31 particles with the Yukawa repulsion exp(−5r)/r in a periodic 3D cell

31 identical classical particles lie in a periodic cell of volume 31, which is a cube. They and their images interact by v(r) = exp(−5r)/r. Enclose e₀, the least value of the energy per particle e.

Bounds are rounded outwards (lower ones down, upper ones up). Gaps come from the printed bounds.

The edges are 3.141, 3.141, 3.141, and the wave exp(2πik·x) with indices (n₁ n₂ n₃) has k² = q/9.868, where q = n₁² + n₂² + n₃². Take Ewald's split v = s + w with s = ∫ exp(−τr²) exp(−6.25/τ) dτ/√(πτ) over τ > π, and let a hat denote the Fourier transform. Then e = b + ½ Σ s(r) + ½ Σ m ŵ(k). The first sum is over a particle's partners and images, averaged over particles, and the second over k ≠ 0, with m = |Σ exp(2πik·x)|²/961. The constant is b = [ŵ(0) − w(0)]/2 = 0.012788. Both sums are nonnegative, so e₀ ≥ 0.01278.

A Bravais lattice fits if its reciprocal basis has integer indices with determinant ±31. The best found are:
basis | q | first three r (partners) | ½ Σ s | ½ Σ m ŵ | e, at most
(1 0 3) (1 −3 1) (3 2 0) | 10, 11, 13 | 0.982 (2), 1.115 (2), 1.16 (2) | 0.00608 | 0.00295 | 0.02182
(1 2 2) (3 −1 1) (0 2 −3) | 9, 11, 13 | 0.961 (2), 1.077 (2), 1.101 (2) | 0.006982 | 0.003294 | 0.02307
(2 2 −1) (3 −1 1) (0 3 2) | 9, 11, 13 | 0.961 (2), 1.018 (2), 1.19 (2) | 0.007145 | 0.003310 | 0.02325
(1 0 3) (3 −1 0) (1 3 −1) | 10, 10, 11 | 0.967 (2), 1.043 (2), 1.063 (2) | 0.00722 | 0.00334 | 0.02335
The best of 304 numerical descents is lower by 0.00056. A particle's nearest partners average 1.55 at 1.07, 9.29 at 1.10–1.13 and 0.77 at 1.16, and its verified energy gives e₀ ≤ 0.02126.

Following Delsarte and Yudin, move a function g(x) = Σ g_k cos(2πk·x)/31 from the first sum to the second. Both stay nonnegative if g lies below s summed over images and g_k ≥ −ŵ(k), and the bound rises by [g₀ − g(0)]/2. Linear programs find g, and Taylor bounds on boxes prove the inequality. Gaps are relative to the 0.00847 between b and the upper bound. Unused waves have g_k = 0, so their ½ Σ m ŵ is dropped, which is listed for the best trial on the same scale. The relaxed (dual) optimum can give an unused wave an impossible m ≤ −0.002, and the first with k² < 5.5 is named.
q up to | waves | lower bound | gap | dropped | violated | seconds
3 | 26 | 0.01347 | 92% | 33% | m(2 0 0) = −0.75 | 0.1
6 | 80 | 0.01697 | 51% | 30% | m(2 2 0) = −0.15 | 0.4
12 | 178 | 0.01797 | 39% | 4.3% | m(3 2 2) = −0.10 | 0.5
24 | 484 | 0.02029 | 11% | under 0.1% | m(4 3 0) = −0.078 | 1.0
36 | 924 | 0.02039 | 10% | under 0.1% | m(6 2 1) = −0.090 | 2.3
48 | 1364 | 0.02039 | 10% | under 0.1% | m(7 1 1) = −0.034 | 3.0
So 0.02039 ≤ e₀ ≤ 0.02126.

Some waves of the best certificate, with m averaged over those related by symmetry (uncertified; 0 means zero within the solvers' tolerance):
indices | number | q | k | ŵ | ŵ + g_k | m, relaxed | m, trial
(1 0 0) | 6 | 1 | 0.318 | 0.0431 | 0.0565 | 0 | 0.0002
(1 1 0) | 12 | 2 | 0.450 | 0.0276 | 0.0356 | 0 | 0.00034
(1 1 1) | 8 | 3 | 0.551 | 0.0179 | 0.0222 | 0 | 0.00095
(2 0 0) | 6 | 4 | 0.637 | 0.0117 | 0.0141 | 0 | 0.00091
(2 1 0) | 24 | 5 | 0.712 | 0.00777 | 0.00816 | 0 | 0.00097
(2 1 1) | 24 | 6 | 0.780 | 0.00519 | 0.00467 | 0 | 0.0020
(2 2 0) | 12 | 8 | 0.900 | 0.00236 | 0.000979 | 0 | 0.0010
(2 2 1) | 24 | 9 | 0.955 | 0.00161 | 0.00050 | 0 | 0.0029
(3 0 0) | 6 | 9 | 0.955 | 0.00161 | 0.00034 | 0 | 0.0082
(3 1 0) | 24 | 10 | 1.007 | 0.00110 | 8.6×10⁻⁵ | 0 | 0.0022
(3 1 1) | 24 | 11 | 1.056 | 0.000751 | 0 | 0.11 | 0.0012
(2 2 2) | 8 | 12 | 1.103 | 0.000516 | 0 | 0.063 | 0.99
(3 2 0) | 24 | 13 | 1.148 | 0.000356 | 0 | 0.21 | 0.00099
(3 2 1) | 48 | 14 | 1.191 | 0.000246 | 0 | 0.094 | 0.00043
(4 0 0) | 6 | 16 | 1.273 | 0.000118 | 0 | 0.20 | 0.98
(3 2 2) | 24 | 17 | 1.313 | 8.25×10⁻⁵ | 4.7×10⁻⁶ | 0 | 0.00056
(4 1 0) | 24 | 17 | 1.313 | 8.25×10⁻⁵ | 0.00013 | 0 | 0.0003
Over all waves, and from unrounded values, the trial's ½ Σ (ŵ + g_k) m is 62% of the gap, with 13% from (2 1 1), and its pairs' s − g is the rest.

The infinite fcc crystal has e = 0.02063. That lies within the enclosure, so no frustration is proved.